Thermal correlation of the spin-½ Heisenberg antiferromagnet in a field on the pyrochlore lattice at T = 12

The infinite pyrochlore lattice has sites A, B, C and D in each cell (x,y,z). The bonds are A–B, A–B(−1,0,0), A–C, A–C(0,−1,0), A–D, A–D(0,0,−1), B–C, B–C(1,−1,0), B–D, B–D(1,0,−1), C–D, C–D(0,1,−1) and their translates, where a bare letter means cell 0. Each site has Pauli matrices σ = (X, Y, Z), and H is the sum of σᵢ·σⱼ over bonds and −2 Zᵢ over sites. Bound ⟨Z₁Z₂⟩, where spin 1 is on A and spin 2 is on B, in any equilibrium state at temperature T = 12 that has all of H's symmetries.

Bounds are rounded outwards (lower ones down, upper ones up), unless marked "about". Gaps come from the printed numbers.

In equilibrium no local operator a can lower the free energy, which gives the energy–entropy balance ⟨a†[H,a]⟩/T ≥ ⟨a†a⟩ ln(⟨a†a⟩/⟨aa†⟩). The right side is convex, and so at least its tangent (1 + t)⟨a†a⟩ − c⟨aa†⟩ whenever c ≥ eᵗ.

Number the nearby sites 3 = B(−1,0,0), 4 = C, 5 = C(0,−1,0), 6 = D, 7 = D(0,0,−1), 8 = A(1,0,0), 9 = C(1,−1,0), 10 = D(1,0,−1). Then [H, X₁] = −2iZ₁Y₂ + 2iY₁Z₂ − 2iZ₁Y₃ + 2iY₁Z₃ − 2iZ₁Y₄ + 2iY₁Z₄ − 2iZ₁Y₅ + 2iY₁Z₅ − 2iZ₁Y₆ + 2iY₁Z₆ − 2iZ₁Y₇ + 2iY₁Z₇ − 4iY₁ and [H, Z₁] = −2iY₁X₂ + 2iX₁Y₂ − 2iY₁X₃ + 2iX₁Y₃ − 2iY₁X₄ + 2iX₁Y₄ − 2iY₁X₅ + 2iX₁Y₅ − 2iY₁X₆ + 2iX₁Y₆ − 2iY₁X₇ + 2iX₁Y₇, and so on. Symmetry, with complex conjugation, reduces the averages needed below to m₁ = ⟨Z₁Z₂⟩, m₂ = ⟨X₁X₂⟩, m₃ = ⟨Z₂Z₃⟩, m₄ = ⟨Z₂Z₅⟩ and m₅ = ⟨Z₁⟩. Each inequality is scaled to whole numbers.

For a lower bound:
The positive operator (1 + Z₂Z₄)(1 + Z₁Z₄) gives 1 + 3m₁ ≥ 0.
So m₁ ≥ −1/3.

For an upper bound:
a = X₁X₂ + Y₁Y₂ has ⟨a†a⟩ = 2 − 2m₁, ⟨aa†⟩ = 2 − 2m₁ and ⟨a†[H,a]⟩ = −24m₁ − 40m₂ + 8m₃ + 16m₄, and with t = 0, c = 1 gives −3m₁ − 5m₂ + m₃ + 2m₄ ≥ 0.
a = X₂ − iY₂ has ⟨a†a⟩ = 2 + 2m₅, ⟨aa†⟩ = 2 − 2m₅ and ⟨a†[H,a]⟩ = 8 − 24m₁ − 24m₂ − 16m₅, and with t = 1/4, c = 9/7 gives 31 − 84m₁ − 84m₂ − 269m₅ ≥ 0.
a = X₂ + X₁ − iY₁Z₂ − iZ₁Y₂ has ⟨a†a⟩ = 4 + 4m₁, ⟨aa†⟩ = 4 − 4m₁ + 8m₂ and ⟨a†[H,a]⟩ = −56m₁ − 80m₂ − 8m₃ − 16m₄ + 32m₅, and with t = 1/4, c = 9/7 gives 3 − 311m₁ + 76m₂ − 14m₃ − 28m₄ + 56m₅ ≥ 0.
Added with weights 58, 1, 5, these make 46 − 1813m₁ + 6m₂ − 12m₃ − 24m₄ + 11m₅ ≥ 0. As no m exceeds 1 in size, m₁ ≤ 99/1813, about 0.055.

Imposing this for every a on k connected sites, at 12 equally spaced t up to ±0.6875, with stationarity and positive density matrices on k + 1 sites, is a semidefinite program. Gaps are relative to the size of the last interval's midpoint, −0.0785.
k | shapes of k sites | unknown averages | m₁ ≥ | m₁ ≤ | gap | time
1 | 1 | 3 | −1.000 | 0.342 | 1710% | 0.09 s
2 | 1 | 15 | −0.334 | 0.016 | 446% | 0.2 s
3 | 3 | 111 | −0.150 | −0.007 | 182% | 8 s

At k = 3, the range is [−0.334, 1.000] without the balance inequalities, [−0.275, 0.009] with only the negative t, [−0.150, −0.004] with only the positive t, and [−0.157, −0.005] with four t up to ±0.5625. Leaving out stationarity changes neither end by as much as 0.001. At other temperatures, with the t spaced to suit, it is [−0.024, −0.013] at T = 48, [−0.055, −0.017] at T = 24, [−0.275, 0.036] at T = 6 and [−0.322, 0.083] at T = 3.